Barta's rule for spinless fermions on a graph of six sites and ten bonds

The bonds ⟨ij⟩ are 1–2, 1–3, 2–3, 2–4, 2–5, 3–4, 3–5, 4–5, 4–6, 5–6. N fermions have H = Σ [V nᵢnⱼ − t(cᵢ†cⱼ + cⱼ†cᵢ)]. Does Barta's rule, that E₀ ≥ min Hψ/ψ for positive ψ, apply to the lowest level E₀ of the sector named? Enclose that level.
  (a) N = 4; t = 3 on 1–2, 1–3, 4–6, 5–6 and 1 elsewhere; V = −1 on 2–4, 2–5, 3–4, 3–5 and −2 elsewhere; even under the site swap (1 6)(2 4)(3 5) and even under the site swap (1 6)(2 5)(3 4)
  (b) N = 4; t = 3 on 2–3, 4–5, −1 on 1–2, 1–3, 4–6, 5–6 and −2 elsewhere; V = 6; even under the site swap (1 6)(2 4)(3 5) and even under the site swap (1 6)(2 5)(3 4)
  (c) N = 4; t = 1 on 2–3, 4–5 and −1 elsewhere; V = 6 on 2–3, 4–5 and 2 elsewhere; even under the site swap (1 6)(2 4)(3 5) and even under the site swap (1 6)(2 5)(3 4)
  (d) N = 4; t = 1 on 2–3, 4–5, 3 on 1–2, 1–3, 4–6, 5–6 and −1 elsewhere; V = 3; even under the site swap (1 6)(2 4)(3 5) and even under the site swap (1 6)(2 5)(3 4)

Bounds are rounded outwards (lower ones down, upper ones up). Percentages come from the rounded numbers as printed.

(a) Label each site by its occupation, and order the creation operators by site. A symmetry relabels them, and reordering gives a sign. The amplitudes (with their weights) are ψ₁ on 111100 (4), ψ₂ on 110110 (4), ψ₃ on 110101 (2), ψ₄ on 110011 (2), ψ₅ on 011110 (1). Configurations unrelated to these vanish in this sector. The weight w counts the configurations that share an amplitude, up to a sign. H is symmetric for the squared norm Σ wψ², and ⟨H⟩ = Σ wψ(Hψ)/Σ wψ². Now
  (Hψ)₁ = −7ψ₁ + 2ψ₂
  (Hψ)₂ = 2ψ₁ − 5ψ₂ − 3ψ₃ + 3ψ₄ + 3ψ₅
  (Hψ)₃ = −6ψ₂ − 5ψ₃ − 2ψ₄
  (Hψ)₄ = 6ψ₂ − 2ψ₃ − 5ψ₄
  (Hψ)₅ = 12ψ₂ − 8ψ₅
The rule needs every off-diagonal element of H to be negative or zero. Around ψ₃ → ψ₂ → ψ₄ → ψ₃ the elements are −6, 3, −2. An odd number are positive, and changing the signs of amplitudes keeps the elements' product. So they cannot all be made negative, and the rule does not apply.

For an upper bound, ψ = (1, −4, −2, 2, 7) has Hψ = (−15, 55, 30, −30, −104) and ⟨H⟩ = (−60 − 880 − 120 − 120 − 728)/(4 + 64 + 8 + 8 + 49) = −1908/133 ≤ −14.3458. Yet (1, 1, 3, 1, 1) goes to (−5, −6, −23, −5, 4), from which the rule would give the false E₀ ≥ −23/3.

Making every off-diagonal element negative can only lower E₀, as replacing ψ by |ψ| shows, and then the rule holds. That matrix maps (1, 4, 3, 3, 7) to (−15, −61, −45, −45, −104), so E₀ ≥ −61/4 = −15.25. Completing squares keeps the signs:
  ⟨ψ|H + 72/5|ψ⟩ = (1/10)(15ψ₂ + 8ψ₅)² + (4/185)(37ψ₁ + 10ψ₂)² + (2/235)(−30ψ₂ + 47ψ₃ − 10ψ₄)² + (222/4465)(10ψ₂ + 19ψ₄)² + (2153/7030)ψ₂² ≥ 0,
so E₀ ≥ −72/5.

Hence −14.4 ≤ E₀ ≤ −14.3458, a gap of 0.85% of the trial energy's depth below the best unsymmetrized configuration (at −8). Numerically (uncertified) E₀ ≈ −14.3657, so the lower bound has 63% of the slack.

(b) Now
  (Hψ)₁ = 33ψ₁ − 4ψ₂
  (Hψ)₂ = −4ψ₁ + 27ψ₂ + ψ₃ − ψ₄ − ψ₅
  (Hψ)₃ = 2ψ₂ + 18ψ₃ − 6ψ₄
  (Hψ)₄ = −2ψ₂ − 6ψ₃ + 18ψ₄
  (Hψ)₅ = −4ψ₂ + 36ψ₅
Around ψ₃ → ψ₂ → ψ₄ → ψ₃ the elements are 2, −1, −6, so again the rule does not apply.

For an upper bound, ψ = (0, 0, 1, 1, 0) has Hψ = (0, 0, 12, 12, 0) and ⟨H⟩ = (24 + 24)/(2 + 2) = 12.

With its off-diagonal elements made negative, H maps (1, 2, 12, 12, 1) to (25, 25, 140, 140, 28), so E₀ ≥ 35/3 ≥ 11.6666. Better,
  ⟨ψ|H − 12|ψ⟩ = (2/3)(−ψ₂ + 6ψ₅)² + (4/21)(21ψ₁ − 4ψ₂)² + (4/3)(ψ₂ + 3ψ₃ − 3ψ₄)² + (1154/21)ψ₂² ≥ 0,
so E₀ ≥ 12. The bounds meet, so E₀ = 12.

(c) Now
  (Hψ)₁ = 15ψ₁ − 2ψ₂
  (Hψ)₂ = −2ψ₁ + 13ψ₂ + ψ₃ − ψ₄ − ψ₅
  (Hψ)₃ = 2ψ₂ + 6ψ₃ − 2ψ₄
  (Hψ)₄ = −2ψ₂ − 2ψ₃ + 6ψ₄
  (Hψ)₅ = −4ψ₂ + 20ψ₅
Around ψ₃ → ψ₂ → ψ₄ → ψ₃ the elements are 2, −1, −2, so again the rule does not apply.

For an upper bound, ψ = (0, 0, 1, 1, 0) has Hψ = (0, 0, 4, 4, 0) and ⟨H⟩ = (8 + 8)/(2 + 2) = 4.

With its off-diagonal elements made negative, H maps (1, 2, 8, 8, 1) to (11, 7, 28, 28, 12), so E₀ ≥ 7/2 = 3.5. Better,
  ⟨ψ|H − 4|ψ⟩ = (−ψ₂ + 4ψ₅)² + (4/11)(11ψ₁ − 2ψ₂)² + 4(ψ₂ + ψ₃ − ψ₄)² + (325/11)ψ₂² ≥ 0,
so E₀ ≥ 4. The bounds meet, so E₀ = 4.

(d) Now
  (Hψ)₁ = 16ψ₁ − 2ψ₂
  (Hψ)₂ = −2ψ₁ + 13ψ₂ − 3ψ₃ + 3ψ₄ + 3ψ₅
  (Hψ)₃ = −6ψ₂ + 9ψ₃ − 2ψ₄
  (Hψ)₄ = 6ψ₂ − 2ψ₃ + 9ψ₄
  (Hψ)₅ = 12ψ₂ + 18ψ₅
Around ψ₃ → ψ₂ → ψ₄ → ψ₃ the elements are −6, 3, −2, so again the rule does not apply.

For an upper bound, ψ = (2, 10, 9, −9, −9) has Hψ = (12, 45, 39, −39, −42) and ⟨H⟩ = (96 + 1800 + 702 + 702 + 378)/(16 + 400 + 162 + 162 + 81) = 3678/821 ≤ 4.4800. Yet (1, 1, 3, 1, 1) goes to (14, 8, 19, 9, 30), from which the rule would give the false E₀ ≥ 19/3.

With its off-diagonal elements made negative, H maps (2, 9, 12, 12, 7) to (14, 20, 30, 30, 18), so E₀ ≥ 20/9 ≥ 2.2222. Better,
  ⟨ψ|H − 13/3|ψ⟩ = (4/105)(35ψ₁ − 6ψ₂)² + (1/123)(36ψ₂ + 41ψ₅)² + (4/21)(−9ψ₂ + 7ψ₃ − 3ψ₄)² + (8/105)(9ψ₂ + 10ψ₄)² + (4988/4305)ψ₂² ≥ 0,
so E₀ ≥ 13/3.

Hence 4.3333 ≤ E₀ ≤ 4.4800, a gap of 3.2% of the trial energy's depth below the best unsymmetrized configuration (at 9). Numerically E₀ ≈ 4.4745, so the lower bound has 96% of the slack.